Random springs in a harmonic bcc lattice: the zero-point energy

Atoms of mass 1 (A) and 3 (B) on an infinite bcc lattice with A atoms at the corners of cubes and B atoms at their centres move in three dimensions. A spring along the unit vector d costs ½K(d·(x_i − x_j))², with K = 3 to first neighbours (4 springs per atom) and K = 1 to second neighbours (3 springs per atom). Independently, with probability 1/4, each spring has its stiffness multiplied by 4.
Bound the quantum ground-state energy per atom, e, with ħ = 1.

Bounds and ranges, including those in percent, are rounded outwards (lower ends down, upper ends up). Gaps and other percentages come from the printed bounds.

Let ξ = 1 or 4 be the factor on a spring's stiffness, so that ξ_k = ⟨ξᵏ⟩ = 7/4, 19/4, 67/4, 259/4. With D the force-constant matrix in mass-weighted coordinates, e = ½ tr √D per atom. This is 3.6086 to 3.6097 if every ξ = 1, and 7.2172 to 7.2193 if every ξ = 4. It is jointly concave in the ξ's and, as a trace norm, jointly convex in their square roots. By Jensen's inequality, the uniform crystal with ξ = 7/4 gives e ≤ 4.776, and that with ξ = 25/16 = ⟨√ξ⟩² gives e ≥ 4.510. The latter is also the energy of two pure domains, up to rounding.

At most μ₀ = 3 modes per atom can have ω > 0. The moments μ_k = tr Dᵏ per atom are sums over closed walks on the springs. Staying on one has the weight K(1/m_i + 1/m_j), and stepping to another at the same atom ±K/m times the cosine of their angle. Using one spring j times brings a factor ξ_j:
μ₁ = 20ξ₁ = 35
μ₂ = (212/3)ξ₂ + (370/3)ξ₁² = 5707/8
μ₃ = (2416/9)ξ₃ + 1288ξ₁ξ₂ + (5296/9)ξ₁³ = 660839/36
μ₄ = (28304/27)ξ₄ + (19232/3)ξ₁ξ₃ + 3358ξ₂² + (336692/27)ξ₁²ξ₂ + (42544/27)ξ₁⁴ = 56995241/108

Now 2e sums ω over the modes, and μ_k sums ω²ᵏ. By Hölder's inequality, e ≤ ½√(μ₀μ₁) ≤ 5.124 and e ≥ ½√(μ₁³/μ₂) ≥ 3.876. Polynomials that are nonnegative for ω ≥ 0 and have no odd power beyond ω, summed over the modes, do better:
(ω − 2)²(ω − 5)²(ω² + 14ω + 59) = ω⁶ − 68ω⁴ + 2211ω² − 6860ω + 5900 ≥ 0, so 13720e ≤ 5900μ₀ + 2211μ₁ − 68μ₂ + μ₃, or e ≤ 4.733.
ω(ω − 3)²(ω − 6)²(11ω³ + 198ω² + 1251ω + 2916) = 11ω⁸ − 1026ω⁶ + 33291ω⁴ − 539460ω² + 944784ω ≥ 0, so 1889568e ≥ 539460μ₁ − 33291μ₂ + 1026μ₃ − 11μ₄, or e ≥ 4.318.

Such polynomials with n double roots need the moments up to μ_2n, and the best roots are Gauss nodes. The moments are exact, from an expansion in the fluctuations of ξ with the listed number of terms.
n | μ_2n/μ_(2n−1) | terms | e ≥ | e ≤ | gap/upper bound | seconds from n − 1 to n
2 | 28.7 | 12024 | 4.364 | 4.716 | 7.5% | 0.02
3 | 32.2 | 322152 | 4.526 | 4.662 | 2.9% | 0.7
In all, 4.526 ≤ e ≤ 4.662.

The random mixture lies 0.3% to 3.4% above two pure domains. At other probabilities, with n = 3 or the domains for the lower bound:
probability | μ₁ | μ₂ | e ≥ | e ≤ | excess over domains
0.1 | 26 | 385.1 | 3.969 (domains) | 4.051 | at most 2.1%
0.5 | 50 | 1371.5 | 5.489 | 5.600 | 1.3% to 3.5%
0.75 | 65 | 2168.375 | 6.373 | 6.453 | 0.8% to 2.2%
0.9 | 74 | 2713.1 | 6.866 | 6.928 | 0.1% to 1.1%